The curvature of the energy in N for the spin-1/2 XXZ model on a graph of six sites and six bonds

The bonds ⟨ij⟩ are 1–2, 2–3, 2–4, 2–5, 2–6, 5–6. H = Σ J [Δ SᵢᶻSⱼᶻ − SᵢˣSⱼˣ − SᵢʸSⱼʸ], in the sector whose total Sᶻ is N below its maximum. With E(N) the lowest eigenvalue, is G = E(N + 1) + E(N − 1) − 2E(N) positive?
  (a) N = 3; J = 4; Δ = −2
  (b) N = 3; J = 4 on 1–2, 2–3, 2–4 and 8 elsewhere; Δ = 1

Bounds are rounded outwards (lower ones down, upper ones up). Percentages come from the rounded numbers as printed.

(a) Take N = 2. No off-diagonal element is positive, so by Perron–Frobenius some ground state is nonnegative and has every symmetry. Up to the site permutations (1 3 4), (1 3) and (5 6), the amplitudes (with their weights) are ψ₁ on ↓↓↑↑↑↑ (3), ψ₂ on ↓↑↓↑↑↑ (3), ψ₃ on ↓↑↑↑↓↑ (6), ψ₄ on ↑↓↑↑↓↑ (2), ψ₅ on ↑↑↑↑↓↓ (1). The weight w counts the configurations that share an amplitude. H is symmetric for the squared norm Σ wψ², and ⟨H⟩ = Σ wψ(Hψ)/Σ wψ². On the amplitudes, H acts as
  (Hψ)₁ = 4ψ₁ − 4ψ₂ − 4ψ₃
  (Hψ)₂ = −4ψ₁ − 4ψ₂
  (Hψ)₃ = −2ψ₁ − 2ψ₃ − 2ψ₄
  (Hψ)₄ = −6ψ₃ + 6ψ₄ − 2ψ₅
  (Hψ)₅ = −4ψ₄ − 4ψ₅
For any positive ψ, the lowest level is a weighted average of the entry-by-entry ratios Hψ/ψ, as the overlap of ψ with that nonnegative ground state shows. So the least ratio is a lower bound (Barta), while ⟨H⟩ is an upper bound. ψ = (15, 27, 11, 8, 15) gives Hψ = (−92, −168, −68, −48, −92), with ratios of about −6.13, −6.22, −6.18, −6, −6.13. The least gives E(2) ≥ −56/9 ≥ −6.2223, and ⟨H⟩ = (−4140 − 13608 − 4488 − 768 − 1380)/(675 + 2187 + 726 + 128 + 225) ≤ −6.1872.

Take N = 3. The amplitudes (with their weights) are ψ₁ on ↓↓↓↑↑↑ (3), ψ₂ on ↓↓↑↑↓↑ (6), ψ₃ on ↓↑↓↓↑↑ (1), ψ₄ on ↓↑↓↑↓↑ (6), ψ₅ on ↓↑↑↑↓↓ (3), ψ₆ on ↑↓↑↑↓↓ (1). Now
  (Hψ)₁ = −2ψ₃ − 4ψ₄
  (Hψ)₂ = 2ψ₂ − 4ψ₄ − 2ψ₅
  (Hψ)₃ = −6ψ₁
  (Hψ)₄ = −2ψ₁ − 4ψ₂ + 2ψ₄
  (Hψ)₅ = −4ψ₂ − 2ψ₆
  (Hψ)₆ = −6ψ₅
ψ = (21, 14, 25, 14, 21, 25) gives Hψ = (−106, −70, −126, −70, −106, −126), with ratios of about −5.05, −5, −5.04, −5, −5.05, −5.04. The least gives E(3) ≥ −106/21 ≥ −5.0477, and ⟨H⟩ = (−6678 − 5880 − 3150 − 5880 − 6678 − 3150)/(1323 + 1176 + 625 + 1176 + 1323 + 625) = −357/71 ≤ −5.0281.

Take N = 4. The amplitudes (with their weights) are ψ₁ on ↓↓↓↓↑↑ (1), ψ₂ on ↓↓↓↑↓↑ (6), ψ₃ on ↓↓↑↑↓↓ (3), ψ₄ on ↓↑↓↓↓↑ (2), ψ₅ on ↓↑↓↑↓↓ (3). Now
  (Hψ)₁ = −4ψ₁ − 4ψ₄
  (Hψ)₂ = −2ψ₂ − 2ψ₄ − 2ψ₅
  (Hψ)₃ = −4ψ₃ − 4ψ₅
  (Hψ)₄ = −2ψ₁ − 6ψ₂ + 6ψ₄
  (Hψ)₅ = −4ψ₂ − 4ψ₃ + 4ψ₅
ψ = (15, 11, 27, 8, 15) gives Hψ = (−92, −68, −168, −48, −92), with ratios of about −6.13, −6.18, −6.22, −6, −6.13. The least gives E(4) ≥ −56/9 ≥ −6.2223, and ⟨H⟩ = (−1380 − 4488 − 13608 − 768 − 4140)/(225 + 726 + 2187 + 128 + 675) ≤ −6.1872.

Hence G ≥ −6.2223 − 6.2223 − 2·(−5.0281) = −2.3884 and G ≤ −6.1872 − 6.1872 − 2·(−5.0477) = −2.279, a range of 4.7% of the uncertified numerical value −2.320. So G < 0, and N = 3 minimizes E − μN at no chemical potential μ.

(b) Take N = 2. Up to the site permutations (1 3 4), (1 3) and (5 6), the amplitudes (with their weights) are ψ₁ on ↓↓↑↑↑↑ (3), ψ₂ on ↓↑↓↑↑↑ (3), ψ₃ on ↓↑↑↑↓↑ (6), ψ₄ on ↑↓↑↑↓↑ (2), ψ₅ on ↑↑↑↑↓↓ (1). Now
  (Hψ)₁ = −3ψ₁ − 4ψ₂ − 8ψ₃
  (Hψ)₂ = −4ψ₁ + 5ψ₂
  (Hψ)₃ = −4ψ₁ − 5ψ₃ − 2ψ₄
  (Hψ)₄ = −6ψ₃ − 9ψ₄ − 4ψ₅
  (Hψ)₅ = −8ψ₄ + ψ₅
ψ = (12, 3, 14, 36, 20) gives Hψ = (−160, −33, −190, −488, −268), with ratios of about −13.33, −11, −13.57, −13.56, −13.4. The least gives E(2) ≥ −95/7 ≥ −13.5715, and ⟨H⟩ = (−5760 − 297 − 15960 − 35136 − 5360)/(432 + 27 + 1176 + 2592 + 400) ≤ −13.5104.

Take N = 3. The amplitudes (with their weights) are ψ₁ on ↓↓↓↑↑↑ (3), ψ₂ on ↓↓↑↑↓↑ (6), ψ₃ on ↓↑↓↓↑↑ (1), ψ₄ on ↓↑↓↑↓↑ (6), ψ₅ on ↓↑↑↑↓↓ (3), ψ₆ on ↑↓↑↑↓↓ (1). Now
  (Hψ)₁ = −ψ₁ − 2ψ₃ − 8ψ₄
  (Hψ)₂ = −7ψ₂ − 4ψ₄ − 4ψ₅
  (Hψ)₃ = −6ψ₁ + 3ψ₃
  (Hψ)₄ = −4ψ₁ − 4ψ₂ − 7ψ₄
  (Hψ)₅ = −8ψ₂ − ψ₅ − 2ψ₆
  (Hψ)₆ = −6ψ₅ + 3ψ₆
ψ = (27, 40, 10, 40, 27, 10) gives Hψ = (−367, −548, −132, −548, −367, −132), with ratios of about −13.59, −13.7, −13.2, −13.7, −13.59, −13.2. The least gives E(3) ≥ −137/10 = −13.7, and ⟨H⟩ = (−29727 − 131520 − 1320 − 131520 − 29727 − 1320)/(2187 + 9600 + 100 + 9600 + 2187 + 100) ≤ −13.6760.

Take N = 4. The amplitudes (with their weights) are ψ₁ on ↓↓↓↓↑↑ (1), ψ₂ on ↓↓↓↑↓↑ (6), ψ₃ on ↓↓↑↑↓↓ (3), ψ₄ on ↓↑↓↓↓↑ (2), ψ₅ on ↓↑↓↑↓↓ (3). Now
  (Hψ)₁ = ψ₁ − 8ψ₄
  (Hψ)₂ = −5ψ₂ − 2ψ₄ − 4ψ₅
  (Hψ)₃ = 5ψ₃ − 4ψ₅
  (Hψ)₄ = −4ψ₁ − 6ψ₂ − 9ψ₄
  (Hψ)₅ = −8ψ₂ − 4ψ₃ − 3ψ₅
ψ = (20, 14, 3, 36, 12) gives Hψ = (−268, −190, −33, −488, −160), with ratios of about −13.4, −13.57, −11, −13.56, −13.33. The least gives E(4) ≥ −95/7 ≥ −13.5715, and ⟨H⟩ = (−5360 − 15960 − 297 − 35136 − 5760)/(400 + 1176 + 27 + 2592 + 432) ≤ −13.5104.

Hence G ≥ −13.5715 − 13.5715 − 2·(−13.676) = 0.209 and G ≤ −13.5104 − 13.5104 − 2·(−13.7) = 0.3792, a range of 52% of the numerical value 0.325. So G > 0, and at any chemical potential μ strictly between −0.1045 and 0.1045, E − μN is lower at N = 3 than at 2 or 4.